A waveguide of width 4 with two bulges

x | 0 | 6 | 10 | 11 | 13 | 15 | 17 | 18 | 21
ceiling | 4 | 5 | 5 | 4 | 2 | 1 | 3 | 0 | −4
floor | 0 | −1 | −2 | −1 | −3 | −3 | −4 | −6 | −8

Two hard walls run straight between these heights, and level beyond them. Bound the eigenvalues λₙ of −∇² below the continuum.

Bounds are rounded outwards (lower ones down, upper ones up), and all levels with the potential V are rounded down. Gaps and percentages come from the printed numbers.

The continuum's edge is π²/16 = 0.6168503. A cross-section of width w costs at least V = π²/w², so the lowest level of −f″ + Vf is a lower bound. Trial states f(x) times the local transverse ground state instead see W = V + (π²(a² + ab + b²)/3 + (a − b)²/4)/w², where a and b are the floor's and ceiling's slopes. So every level of −f″ + Wf is an upper bound (Born–Huang).

x | w | a, b | Ww²
0 to 6 | 4 to 6 | −1/6, 1/6 | 109π²/108 + 1/36 = 9.989
6 to 10 | 6 to 7 | −1/4, 0 | 49π²/48 + 1/64 = 10.09
10 to 11 | 7 to 5 | 1, −1 | 4π²/3 + 1 = 14.16
11 to 13 | 5 | −1, −1 | 2π² = 19.74
13 to 15 | 5 to 4 | 0, −1/2 | 13π²/12 + 1/16 = 10.75
15 to 17 | 4 to 7 | −1/2, 1 | 5π²/4 + 9/16 = 12.90
17 to 18 | 7 to 6 | −2, −3 | 22π²/3 + 1/4 = 72.63
18 to 21 | 6 to 4 | −2/3, −4/3 | 55π²/27 + 1/9 = 20.22

At the energy edge − κ², the solution that decays on the left starts with f′/f = κ. By Sturm, a level lies lower exactly if f has a node or ends with f′/f < −κ. In unit steps, integrate with each step's least V at κ = 0.57, and with its largest W at κ = 0.49. The integration carries unrounded values.

to x | w there | least V | f′/f | largest W | f′/f
1 | 13/3 | 0.526 | 0.515 | 0.624 | 0.495
2 | 14/3 | 0.453 | 0.449 | 0.532 | 0.437
3 | 5 | 0.395 | 0.382 | 0.459 | 0.362
4 | 16/3 | 0.347 | 0.317 | 0.400 | 0.283
5 | 17/3 | 0.307 | 0.253 | 0.351 | 0.200
6 | 6 | 0.274 | 0.187 | 0.311 | 0.110
7 | 25/4 | 0.253 | 0.124 | 0.280 | 0.010
8 | 13/2 | 0.234 | 0.057 | 0.258 | −0.113
9 | 27/4 | 0.217 | −0.019 | 0.239 | −0.292
10 | 7 | 0.201 | −0.115 | 0.221 | −0.658
11 | 5 | 0.201 | −0.236 | 0.566 | −1.259
12 | 5 | 0.395 | −0.177 | 0.790 | node
13 | 5 | 0.395 | −0.093 | 0.790 | –
14 | 9/2 | 0.395 | 0.007 | 0.531 | –
15 | 4 | 0.487 | 0.189 | 0.672 | –
16 | 11/2 | 0.326 | 0.188 | 0.806 | –
17 | 7 | 0.201 | 0.079 | 0.426 | –
18 | 6 | 0.201 | −0.013 | 2.017 | –
19 | 16/3 | 0.274 | −0.031 | 0.711 | –
20 | 14/3 | 0.347 | 0.023 | 0.928 | –
21 | 4 | 0.453 | 0.173 | 1.263 | –

The first ends above −0.57 with no node, so no level is below 0.2919. The second has a node, so λ₁ ≤ 0.3768. These and finer steps give these levels, where with V only the first is a bound:

step | levels with V | with W
1 | 0.2980, 0.3666, 0.4732, 0.5994 | 0.3684, 0.5758
1/4 | 0.3117, 0.4000, 0.4918, 0.61489 | 0.3516, 0.5513
1/32 | 0.3160, 0.4112, 0.4978, 0.6168267 | 0.3473, 0.5447

Cutting off a lead 1.5 widths down with a Robin wall of coefficient κ leaves a tail that costs at least its threshold minus κ². So λₙ is at least the smaller of that and the cut region's n-th level, which finite elements bound by Lehmann–Goerisch. The same functions, with tails that decay at the rate κ, give upper bounds. Binding is the edge minus the upper bound.

n | κ | lower | upper | binding/edge | gap/binding
1 | 0.5263 | 0.339754 | 0.339755 | 44.9% | 0.00036%
2 | 0.2965 | 0.528891 | 0.528895 | 14.3% | 0.0045%

Neumann cuts at x = 0 and 21 leave level 3 at or above 0.6279, so exactly two levels lie below the edge. Of the binding energies of the first two, in steps of 1/32, V gives 109% and 234%, and W gives 97% and 82%. The stepped V also has two spurious levels.